Three different atoms in a one-dimensional trap

Atoms A, B and C of masses 6, 1 and 1 move on a continuous line, each in a harmonic trap with ħ = ω = 1. Pairs repel by gδ(x − x′), with g(AB) = 0.5, g(AC) = 2 and g(BC) = 2. E is the third level of odd parity of the internal motion, without the centre of mass's ½.

Bounds are rounded outwards (lower ones down, upper ones up). Gaps come from the printed numbers.

In mass-scaled coordinates this is a plane oscillator, where a pair of reduced mass μ makes a δ line of strength γ = g√μ: 0.5√(6/7) = 0.46291 for AB, 2√(6/7) = 1.8516 for AC and 2√(1/2) = 1.4142 for BC. Each ordering fills a wedge of angle φ, with cos²φ = (6/7) × (6/7)/6² = 1/49 (81.79°) for BAC, cos²φ = (6/7) × (1/2)/1² = 3/7 (49.11°) for ABC and cos²φ = (6/7) × (1/2)/1² = 3/7 (49.11°) for ACB. Free levels are 2, 2, 4, 4, 4, 4, 6, 6, …, and hard cores on all three pairs give 1 + 180°/49.11° in ACB, so 4 ≤ E ≤ 4.666.

Weinstein weakens each line by letting it act on only n Hermite modes. With G their free resolvent, each negative eigenvalue of 1/γ + G(ε) is a level lifted above ε. One mode for each line lifts this level by less than 0.01.

Rayleigh–Ritz with polynomials in each wedge's polar coordinates gives upper bounds. Gaps are relative to the shift from 4, about 0.155.
n | trial functions | lower | upper | gap | time
1 | hard cores | 4.00 | 4.67 | 432% | 70 ms
2 | 18 | 4.15 | 4.34 | 123% | 80 ms
4 | 60 | 4.15548 | 4.15567 | 0.12% | 90 ms
8 | 126 | 4.1554924 | 4.1554943 | 0.0012% | 0.14 s
16 | 270 | 4.15549376 | 4.15549401 | 0.00016% | 0.28 s
So 4.15549376 ≤ E ≤ 4.15549401. Eight modes give 4.093 without AB (whose trial ⟨V⟩ is 0.053), 4.036 without AC (whose trial ⟨V⟩ is 0.061) and 4.102 without BC (whose trial ⟨V⟩ is 0.026).

The same methods enclose the other low levels of this symmetry.
level | free | bounds (lower at n = 8) | all cores hard
lowest | 2 | [2.390353, 2.390361] | 1 + 180°/81.79° ≈ 3.201 in BAC
second | 2 | [3.012861, 3.012903] | 1 + 180°/49.11° ≈ 4.665 in ABC
fourth | 4 | [4.350210, 4.350230] | 3 + 180°/81.79° ≈ 5.201 in BAC
fifth | 4 | [4.682621, 4.682623] | 1 + 360°/81.79° ≈ 5.402 in BAC
sixth | 4 | [4.91656, 4.91671] | 3 + 180°/49.11° ≈ 6.665 in ABC

Scaling all couplings:
g(AB), g(AC), g(BC) | lower at n = 16 | upper
0.05, 0.2, 0.2 | 4.0166163 | 4.0166164
0.25, 1, 1 | 4.0812404 | 4.0812406
1, 4, 4 | 4.2745937 | 4.2745944
5, 20, 20 | 4.5504104 | 4.5504110